Proving which isomer is lower: the molecule C₂H₄OS (SMILES CC1OS1) or the molecule C₂H₄OS (SMILES CC(O)=S), in 6-31G

A. The molecule C₂H₄OS (SMILES CC1OS1, with its heavy atoms numbered from the left). Its nuclei are fixed at these points, in Å:
C1 0.179 0.317 −1.733
C2 −0.476 −0.2 −0.486
O 0.232 −1.06 0.325
S 0.028 0.43 1.088
H5 0.093 −0.428 −2.523
H6 1.232 0.513 −1.545
H7 −0.309 1.232 −2.058
H8 −1.541 −0.418 −0.567
We keep 24 electrons in 40 localized RHF/6-31G orbitals, and freeze 16 core electrons. They are 12 filled, 8 empty valence and 20 outer. Its Hartree–Fock energy is −550.23873 hartree.

B. The molecule C₂H₄OS (SMILES CC(O)=S, with its heavy atoms numbered from the left). Its nuclei are fixed at these points, in Å:
C1 0.979 1.338 0
C2 −0.081 0.293 0
O −1.317 0.782 0
S 0.214 −1.308 0
H5 0.866 1.972 −0.879
H6 0.866 1.972 0.879
H7 1.962 0.878 0
H8 −1.972 0.066 0
We keep 24 electrons in 40 localized RHF/6-31G orbitals, and freeze 16 core electrons. They are 12 filled, 8 empty valence and 20 outer. Its Hartree–Fock energy is −550.33191 hartree.

Each has a Hamiltonian H in its orbitals, defined by its integrals rounded to doubles. Let E(A) and E(B) be their lowest singlet energies, in this finite basis and not the continuum. They are in millihartree, each measured from its own Hartree–Fock energy as rounded above. Hartree–Fock means the solution that our iterations reach, which need not be the lowest. Bounds are proved, rounding errors included, and other numbers are only computed. The bounds on each energy are rounded outwards, and their sums and differences come from the printed numbers. A solve can stop short of its optimum, usually by under 0.1 millihartree, so two solves of the same program can differ slightly. We want the change in total energy from A to B, with the nuclei fixed. Hartree–Fock puts it at −93.18, so it is D = −93.18 + E(B) − E(A).

To gauge the correlation, we look at some of the strongest pair excitations, which move both electrons of a filled orbital i to an empty one a. Each couples to Hartree–Fock by K = (ia|ia) and lies Δ above it, so mixing in that one alone changes the energy by Δ/2 − √(Δ²/4 + K²).
A. Pair excitations: σ(O–S) → σ*(O–S) has K = 153 and Δ = 1329, which give −17.4; σ(C2–O) → σ*(C2–O) has K = 183 and Δ = 2106, which give −15.8.
B. Pair excitations: σ(O–H8) → σ*(O–H8) has K = 179 and Δ = 2132, which give −14.9; σ(C1–H7) → σ*(C1–H7) has K = 158 and Δ = 1712, which give −14.5.

A lower bound L comes from a semidefinite program that writes H − L as a sum of squares, plus terms that vanish at this electron number and spin. The P, Q and G conditions supply the squares O†O in which O is a sum of terms a_p a_q (P), of terms a†_p a†_q (Q), or of terms a†_p a_q and a constant (G). The T2′ condition supplies (C + u)†(C + u) + (C + v)(C + v)†, whose three-body parts cancel. Here C is a sum of cubic terms a†_p a_q a_r, and u and v are sums of single annihilators. We use the doublet part of T2′, in which C has spin ½ and is a sum of terms E_pq a_r, where E_pq = a†_p↑ a_q↑ + a†_p↓ a_q↓. The dual program minimizes the energy over one- and two-electron density matrices that give the vanishing terms a zero mean and no allowed square a negative one. No real state need have these relaxed density matrices. A square's mean is a quadratic form in its coefficients, so each condition says that this form's matrix has no negative eigenvalue. To write it, we normal-order the terms with respect to Hartree–Fock, and count distinct products of spin-orbital operators as orthonormal.

Upper bounds come from selected-CI trial states. For each energy we try two or more choices of orbitals and starting point, suggested by a rough solve with T2′ in full, and keep the most promising.

Errors don't cancel when we bound each energy separately: a lower bound on D needs lower bounds on the energies that it adds and upper bounds on those that it subtracts. We first compute a series of bounds on each energy, from cheap to costly. To see which of them matter for D, we then start from the cheapest and bring in the others one at a time. Each step goes where the slack is, as judged from the bounds already in use. We estimate each energy as its trial state's plus the second-order perturbation correction, and a bound's slack as its distance from that estimate. If a lower bound passes the estimate, we measure the slack from that bound instead. Where a second-order correction has too many terms to sum, we estimate it from a random sample of them. Until the sign of D is proved, we aim to prove the sign of its present estimate. A lower bound is raised by allowing T2′ on more index triples pqr, with any u and v. Occupied means filled in Hartree–Fock, and outer orbitals are the empty ones beyond the valence shells. We give the lowest eigenvalue of that T2′ matrix at the previous lower bound's relaxed density matrices, in thousandths. A negative eigenvalue is a violation, and any above −0.05 is shown as 0.

We start with the smallest trial states, and the lower bounds from P, Q and G alone:
energy | determinants | in | upper bound | correction | estimate | lower bound
E(A) | 3,000 | localized orbitals | −313.94 | −79.47 | −393.41 | −537.72
E(B) | 3,000 | localized orbitals | −315.13 | −73.87 | −389.00 | −530.79
So D ≥ −93.18 − 530.79 + 313.94 = −310.03 and D ≤ −93.18 − 315.13 + 537.72 = 129.41, and we estimate D ≈ −88.77.

Step 1, aiming to prove D < 0. The slack that we can reduce is 144.31 below E(A) and 73.87 above E(B).
We take the next lower bound on E(A), which allows T2′ on the 5760 triples with q and r occupied, where the lowest eigenvalue is −29.3. Then E(A) ≥ −486.63, which gains 51.09.
So D ≤ −93.18 − 315.13 + 486.63 = 78.32.

Step 2, aiming to prove D < 0. The slack that we can reduce is 93.22 below E(A) and 73.87 above E(B).
We take the next lower bound on E(A), which allows T2′ on the 32000 triples with at most one outer index, where the lowest eigenvalue is −34.6. Then E(A) ≥ −422.66, which gains 63.97.
So D ≤ −93.18 − 315.13 + 422.66 = 14.35.

Step 3, aiming to prove D < 0. The slack that we can reduce is 29.25 below E(A) and 73.87 above E(B).
We take the next trial state for E(B), of about 15,000 determinants. Then E(B) ≤ −347.32, which gains 32.19, and the correction of −44.98 makes the estimate −392.30.
So D ≤ −93.18 − 347.32 + 422.66 = −17.84.

That proves that B lies below A. We go on to narrow the interval.

Step 4. The slack that we can reduce is 29.25 below E(A), 79.47 above E(A), 138.49 below E(B) and 44.98 above E(B).
We take the next lower bound on E(B), which allows T2′ on the 5760 triples with q and r occupied, where the lowest eigenvalue is −32.3. Then E(B) ≥ −479.29, which gains 51.50.
So D ≥ −93.18 − 479.29 + 313.94 = −258.53.

Step 5. The slack that we can reduce is 29.25 below E(A), 79.47 above E(A), 86.99 below E(B) and 44.98 above E(B).
We take the next lower bound on E(B), which allows T2′ on the 32000 triples with at most one outer index, where the lowest eigenvalue is −27.0. Then E(B) ≥ −417.72, which gains 61.57.
So D ≥ −93.18 − 417.72 + 313.94 = −196.96.

Step 6. The slack that we can reduce is 29.25 below E(A), 79.47 above E(A), 25.42 below E(B) and 44.98 above E(B).
We take the next trial state for E(A), of about 60,000 determinants. Then E(A) ≤ −366.33, which gains 52.39, and the correction of −31.46 makes the estimate −397.79.
So D ≥ −93.18 − 417.72 + 366.33 = −144.57.

Step 7. The slack that we can reduce is 24.87 below E(A), 31.46 above E(A), 25.42 below E(B) and 44.98 above E(B).
We take the next trial state for E(B), of about 150,000 determinants. Then E(B) ≤ −371.37, which gains 24.05, and the correction of −28.34 makes the estimate −399.71.
So D ≤ −93.18 − 371.37 + 422.66 = −41.89.

Step 8. The slack that we can reduce is 24.87 below E(A), 31.46 above E(A), 18.01 below E(B) and 28.34 above E(B).
We take the next trial state for E(A), of about 1.2 million determinants. Then E(A) ≤ −386.08, which gains 19.75, and the correction of −19.74 makes the estimate −405.82.
So D ≥ −93.18 − 417.72 + 386.08 = −124.82.

Step 9. The slack that we can reduce is 16.84 below E(A), 19.74 above E(A), 18.01 below E(B) and 28.34 above E(B).
We take the next trial state for E(B), of about 1.5 million determinants. Then E(B) ≤ −384.17, which gains 12.80, and the correction of −12.36 makes the estimate −396.53.
So D ≤ −93.18 − 384.17 + 422.66 = −54.69.

Step 10. The slack that we can reduce is 16.84 below E(A), 19.74 above E(A), 21.19 below E(B) and 12.36 above E(B).
We take the next lower bound on E(B), which allows T2′ on all 64000 triples, where the lowest eigenvalue is −4.5. Then E(B) ≥ −400.73, which gains 16.99.
So D ≥ −93.18 − 400.73 + 386.08 = −107.83.

Step 11. The slack that we can reduce is 16.84 below E(A), 19.74 above E(A) and 12.36 above E(B).
We take the next trial state for E(A), of about 2.2 million determinants. Then E(A) ≤ −388.67, which gains 2.59, and the correction of −14.59 makes the estimate −403.26.
So D ≥ −93.18 − 400.73 + 388.67 = −105.24.

Step 12. The slack that we can reduce is 19.40 below E(A) and 12.36 above E(B).
We take the next lower bound on E(A), which allows T2′ on all 64000 triples, where the lowest eigenvalue is −4.1. Then E(A) ≥ −405.20, which gains 17.46.
So D ≤ −93.18 − 384.17 + 405.20 = −72.15.

Step 13. The slack that we can reduce is 12.36 above E(B).
We take the next trial state for E(B), of about 2.6 million determinants. Then E(B) ≤ −386.37, which gains 2.20, and the correction of −10.67 makes the estimate −397.04.
So D ≤ −93.18 − 386.37 + 405.20 = −74.35.

In the end −105.24 ≤ D ≤ −74.35, which is about −66.0 to −46.7 kcal/mol. The estimated slack that remains is 5.63 in the lower bounds and 25.26 in the upper bounds.